The order of the low levels of BHeH⁶⁺ (line with spacings R and 2R, R = 1 bohr)

Two electrons move in the continuum around fixed nuclei: B, He and H lie on a line in that order, with spacings R and 2R, where R = 1. In atomic units Ĥ = h₁ + h₂ + 1/r₁₂, with h = −∇²/2 − 5/r_B − 2/r_He − 1/r_H. Energies omit the nuclear repulsion, 10/1 + 2/2 + 5/3 ≈ 12.667. The point group is C∞v, of whose rotations about the z axis only multiples of 45° are used to sort the states. Levels are numbered 1¹Σ⁺, 2¹Σ⁺, … in each sector. How much of their order can be proved?

Bounds are rounded outwards (lower ones down, upper ones up). Gaps come from the printed numbers.

The states of h below −1.65 are counted by the eigenvalues above 1 of its Birman–Schwinger kernel. Expanding that in 1950 Sturmians, with a bound on the rest, shows that eigenvalue number 28 is at most 0.979, so there are only 27: 9×σ + 5×π + 3×δ + φ. Gaussian orbitals |i⟩ approximate those, and 2×π + 3×σ more allow for correlation. Bounds on their residuals prove h ≥ Σ eᵢ|i⟩⟨i| − 1.65(1 − P), where P projects on all 34. These are the main ones used below, with their radius about the centre of charge, their mean inverse distance from each kind of centre (which shows where they sit) and their e:

orbital | √⟨r²⟩ | ⟨1/r_B⟩ | ⟨1/r_He⟩ | ⟨1/r_H⟩ | e
1σ | 0.701 | 4.99 | 1.02 | 0.34 | −14.863
2σ | 0.701 | 1.28 | 2.34 | 0.46 | −7.111
1π | 1.08 | 1.33 | 0.93 | 0.35 | −5.177
3σ | 1.48 | 1.33 | 0.65 | 0.29 | −4.654
4σ | 1.4 | 0.92 | 1.06 | 0.66 | −3.772
5σ | 1.8 | 0.68 | 0.94 | 0.53 | −3.274
2π | 1.6 | 0.77 | 0.83 | 0.44 | −3.200
1δ | 1.8 | 0.69 | 0.63 | 0.33 | −2.822

Without repulsion a configuration has its bare energy, the sum of its e. A state with an electron outside P is only known to lie above −14.863 − 1.65 = −16.513, a ceiling on every bound from these orbitals. Bazley's projection restores part of the repulsion: by Cauchy–Schwarz, 1/r₁₂ is at least the operator that is (Q r₁₂ Q)⁻¹ on a set Q of configurations and 0 elsewhere, so that replacement lowers every level. Here Q holds all 1156 products, and the true Ĥ in the same space gives upper bounds (33 s). Each gap is relative to the level's distance below the one-electron ion at −14.854.

level | leading configuration (uncertified) | its bare energy | lower | upper | gap
1¹Σ⁺ | (1σ)² 98% | −14.863 − 14.863 = −29.726 | −27.055 | −26.740 | 2.7%
1³Σ⁺ | 1σ 2σ 99% | −14.863 − 7.111 = −21.974 | −20.928 | −20.899 | 0.48%
2¹Σ⁺ | 1σ 2σ 97% | −14.863 − 7.111 = −21.974 | −20.796 | −20.723 | 1.2%
1³Π | 1σ 1π 97% | −14.863 − 5.177 = −20.040 | −18.936 | −18.894 | 1.0%
1¹Π | 1σ 1π 95% | −14.863 − 5.177 = −20.040 | −18.842 | −18.765 | 2.0%
2³Σ⁺ | 1σ 3σ 97% | −14.863 − 4.654 = −19.517 | −18.530 | −18.493 | 1.0%
3¹Σ⁺ | 1σ 3σ 94% | −14.863 − 4.654 = −19.517 | −18.418 | −18.329 | 2.6%
3³Σ⁺ | 1σ 4σ 84% | −14.863 − 3.772 = −18.635 | −17.951 | −17.923 | 0.91%
4¹Σ⁺ | 1σ 4σ 78% | −14.863 − 3.772 = −18.635 | −17.908 | −17.855 | 1.8%
4³Σ⁺ | 1σ 5σ 86% | −14.863 − 3.274 = −18.137 | −17.475 | −17.425 | 1.9%
5¹Σ⁺ | 1σ 5σ 82% | −14.863 − 3.274 = −18.137 | −17.461 | −17.399 | 2.4%
2³Π | 1σ 2π 94% | −14.863 − 3.200 = −18.063 | −17.378 | −17.346 | 1.3%
2¹Π | 1σ 2π 92% | −14.863 − 3.200 = −18.063 | −17.358 | −17.314 | 1.8%
1³Δ | 1σ 1δ 96% | −14.863 − 2.822 = −17.685 | −17.074 | −17.025 | 2.3%
1¹Δ | 1σ 1δ 96% | −14.863 − 2.822 = −17.685 | −17.073 | −17.022 | 2.4%

The same calculation puts every other level at −16.962 or above, so exactly 5·1 + 3·2 + 4·3 + 3·6 = 41 states lie lower, counting each level's spin and spatial degeneracy. The proved order is 1¹Σ⁺ < 1³Σ⁺ < 2¹Σ⁺ < 1³Π < 1¹Π < 2³Σ⁺ < 3¹Σ⁺ < 3³Σ⁺ < 4¹Σ⁺ < {4³Σ⁺, 5¹Σ⁺} < {2³Π, 2¹Π} < {1³Δ, 1¹Δ}, with overlapping enclosures in braces.

Separate Temple–Lehmann bounds with correlated Gaussians narrow 1¹Σ⁺ to [−26.7558351, −26.7558039], 1³Σ⁺ to [−20.902305, −20.902175], 2¹Σ⁺ to [−20.73206, −20.73161] and 1³Π to [−18.900818, −18.900358].

Where one configuration makes up at least half of both a triplet and a singlet of the same symmetry, the best of these enclosures test Hund's rule. The means are those of the pure configuration in each spin:

configuration | levels | ⟨r₁₂⟩ | ⟨1/r₁₂⟩ | singlet − triplet | lower level
1σ 2σ | 1³Σ⁺, 2¹Σ⁺ | 1.05, 1.00 | 1.09, 1.30 | [0.170115, 0.170695] | triplet
1σ 1π | 1³Π, 1¹Π | 1.01, 0.946 | 1.19, 1.39 | [0.058358, 0.135818] | triplet
1σ 3σ | 2³Σ⁺, 3¹Σ⁺ | 1.13, 1.10 | 1.06, 1.28 | [0.075, 0.201] | triplet
1σ 4σ | 3³Σ⁺, 4¹Σ⁺ | 1.64, 1.62 | 0.808, 0.921 | [0.015, 0.096] | triplet
1σ 5σ | 4³Σ⁺, 5¹Σ⁺ | 1.88, 1.88 | 0.661, 0.679 | [−0.036, 0.076] | undecided
1σ 2π | 2³Π, 2¹Π | 1.65, 1.64 | 0.740, 0.777 | [−0.012, 0.064] | undecided
1σ 1δ | 1³Δ, 1¹Δ | 1.70, 1.70 | 0.684, 0.689 | [−0.048, 0.052] | undecided